Ground-state bootstrap of coupled anharmonic modes

On the whole of ℝ³, with ħ = 1, H = ½(p_x² + p_y² + p_z²) + V and
  V = 0.25x⁴ − 2y² + y⁴ − 0.5z² + 0.5z⁴ − 0.25xy² + 2xyz + 2y²z².
Bound the ground energy E₀ on both sides.

Bounds, including derived ones, are rounded outwards (lower ones down, upper ones up). Widths and growth factors come from the printed numbers.

The ground state is invariant under (y, z) → (−y, −z). The partial derivatives of V are
  V_x = x³ − 0.25y² + 2yz
  V_y = 4y³ + 4yz² − 0.5xy + 2xz − 4y
  V_z = 4y²z + 2z³ + 2xy − z
Stationarity, ⟨[H, O]⟩ = 0, gives
  O = xp_x: ⟨p_x²⟩ = ⟨x⁴⟩ − 0.25⟨xy²⟩ + 2⟨xyz⟩
  O = yp_y: ⟨p_y²⟩ = 4⟨y⁴⟩ + 4⟨y²z²⟩ − 0.5⟨xy²⟩ + 2⟨xyz⟩ − 4⟨y²⟩
  O = zp_z: ⟨p_z²⟩ = 4⟨y²z²⟩ + 2⟨z⁴⟩ + 2⟨xyz⟩ − ⟨z²⟩
  O = p_x: ⟨x³⟩ − 0.25⟨y²⟩ + 2⟨yz⟩ = 0
  O = yp_z − zp_y: −2⟨yz³⟩ + 2⟨xy²⟩ + 0.5⟨xyz⟩ − 2⟨xz²⟩ + 3⟨yz⟩ = 0
So E₀ = ⟨ε⟩, with ε = 0.75x⁴ + 3y⁴ + 6y²z² + 1.5z⁴ − 0.625xy² + 5xyz − 4y² − z².

Every state has ⟨O†O⟩ ≥ 0, and the ground state also has ⟨O†[H, O]⟩ ≥ 0, as O cannot lower its energy. For O = ∂_x + W, with a polynomial W, these are ⟨P⟩ ≥ 0 and ⟨N⟩ ≥ 0, where
  P = xV_x + W² − W_x, N = ½V_xx − 2WV_x + 0.5|∇W|², and likewise in the other variables.

From below:
  O = ∂_x + 0.1 + 0.8x + 0.2x² − 0.3y² + yz − 0.2z²: P₁ = 1.04x⁴ − 0.12x²y² + 0.4x²yz − 0.08x²z² + 0.09y⁴ − 0.6y³z + 1.12y²z² − 0.4yz³ + 0.04z⁴ + 0.32x³ − 0.73xy² + 3.6xyz − 0.32xz² + 0.68x² − 0.06y² + 0.2yz − 0.04z² − 0.24x − 0.79
  O = ∂_y + 0.7y + 0.5xz: P₂ = 0.25x²z² + 4y⁴ + 4y²z² − 0.5xy² + 2.7xyz − 3.51y² − 0.7
  O = ∂_z + 1.5z + 0.5xy + 0.1xz: P₃ = 0.25x²y² + 0.1x²yz + 0.01x²z² + 4y²z² + 2z⁴ + 3.5xyz + 0.3xz² + 1.25z² − 0.1x − 1.5
  ε − 0.5P₁ − 0.5P₂ − 0.5P₃ = 0.23x⁴ − 0.065x²y² − 0.25x²yz − 0.09x²z² + 0.955y⁴ + 0.3y³z + 1.44y²z² + 0.2yz³ + 0.48z⁴ − 0.16x³ − 0.01xy² + 0.1xyz + 0.01xz² − 0.34x² − 2.215y² − 0.1yz − 1.605z² + 0.17x + 1.495
This equals −0.2 + vᵀGv, where the positive pivots of G's Gaussian elimination show that it is a sum of squares:
  v = (z², yz, y², x², x, 1), G = [0.48, 0.1, 0.63, −0.045, 0.005, −0.8025; 0.1, 0.18, 0.15, −0.125, 0.05, −0.05; 0.63, 0.15, 0.955, −0.0325, −0.005, −1.1075; −0.045, −0.125, −0.0325, 0.23, −0.08, −0.19; 0.005, 0.05, −0.005, −0.08, 0.04, 0.085; −0.8025, −0.05, −1.1075, −0.19, 0.085, 1.695], pivots ≈ 0.48, 0.16, 0.13, 0.13, 0.011, 0.036
Hence E₀ ≥ −0.2.

From above:
  O = ∂_x + 1.9x: N₄ = −3.8x⁴ + 0.95xy² − 7.6xyz + 1.5x² + 1.805
  O = ∂_y + 2.3y: N₅ = −18.4y⁴ − 18.4y²z² + 2.3xy² − 9.2xyz + 24.4y² + 2z² − 0.25x + 0.645
  O = ∂_z + 2.6z: N₆ = −20.8y²z² − 10.4z⁴ − 10.4xyz + 2y² + 8.2z² + 2.88
  −ε − 0.24N₄ − 0.17N₅ − 0.17N₆ − 0.05V_x = 0.162x⁴ + 0.128y⁴ + 0.664y²z² + 0.268z⁴ − 0.05x³ + 0.006xy² + 0.156xyz − 0.36x² − 0.4755y² − 0.1yz − 0.734z² + 0.0425x − 1.03245
This equals −1.8 + vᵀGv:
  v = (z², yz, y², x², x, 1), G = [0.268, 0, 0.172, 0, 0, −0.367; 0, 0.32, 0, 0, 0.078, −0.05; 0.172, 0, 0.128, 0, 0.003, −0.23775; 0, 0, 0, 0.162, −0.025, −0.194; 0, 0.078, 0.003, −0.025, 0.028, 0.02125; −0.367, −0.05, −0.23775, −0.194, 0.02125, 0.76755], pivots ≈ 0.27, 0.32, 0.018, 0.16, 0.0046, 0.021
Hence E₀ ≤ 1.8.

Give weight 1 to x, y and z and weight 2 to each momentum. Both conditions, for all O up to a total weight, and stationarity, for products of two such O, form a semidefinite program in the moments. Its least and greatest ⟨H⟩ bound E₀, and its duals are checked exactly. The width between the bounds is relative to the zero-point energy, E₀ − min V ≈ 2.53.

constraints | free moments | lower | upper | width | seconds
⟨V⟩ with position moments only | 18 | −1.6403 | none | — | 0.01
weight 2, without ⟨O†[H, O]⟩ ≥ 0 | 16 | −0.05 | none | — | 0.02
weight 2 (13 operators) | 24 | −0.05 | 1.75 | 0.71 | 0.03
weight 3 (32 operators) | 68 | 0.847 | 1.21 | 0.14 | 0.2
weight 4 (71 operators) | 135 | 0.88955 | 0.926 | 0.014 | 3
weight 5 (140 operators) | 274 | 0.8902903 | 0.89063 | 1.3×10⁻⁴ | 41

Trial states give E₀ ≤ 0.984 (Hartree product) and E₀ ≤ 0.8902982 (24 oscillator states a variable). The bootstrap's upper bound passes the first at weight 4.

With constraints left out at weight 3, each bound's distance from the opposite end of the best interval, [0.8902903, 0.8902982], grows by the factor in brackets:

restriction | lower | upper
no O above weight 2 mixes variables | 0.67 (×5.1) | 1.41 (×1.6)
no O above weight 2 mixes three variables | 0.846 (×1.0) | 1.22 (×1.0)
⟨O†O⟩ only without momenta | −1.59 (×57) | 1.57 (×2.1)
no O of weight 3 acts on x | 0.68 (×4.9) | 1.47 (×1.8)
no O of weight 3 acts on y | 0.21 (×16) | 1.42 (×1.7)

The same constraints bound other means. The further columns are uncertified.

mean of | certified at weight 3 | a loose optimum at weight 2, without ⟨O†[H, O]⟩ ≥ 0 | Hartree product state
x | [−0.02, 0.39] | 0.16 | 0.092
x² | [0.47, 0.77] | 1.03 | 0.46
y² | [0.38, 0.70] | 0.91 | 0.44
z² | [0.31, 0.43] | 0.45 | 0.32
x²y² | [0.20, 0.59] | 0.92 | 0.20
yz | [−0.15, 0.05] | −0.063 | 0 within 10⁻⁴
x²z² | [0.16, 0.36] | 0.48 | 0.15
x⁴ | [0.65, 1.24] | 1.13 | 0.57
p_x² | [0.54, 0.71] | 0.43 | 0.56

The covariance of x² and y² is in [−0.34, 0.42], which leaves its sign open. O = y − 0.23z + 0.21xy − 0.34xz − 0.04x²y has zero mean, ⟨O[H, O]⟩ ≤ 0.6992 and ⟨O²⟩ ≥ 0.4833, so E₁ − E₀ ≤ 1.447 (diagonalization gives 0.900). The harmonic approximation min V + ½Σω, with min V ≈ −1.640 and ω ≈ 1.58, 2.25, 3.49, gives 2.02, which is provably too high.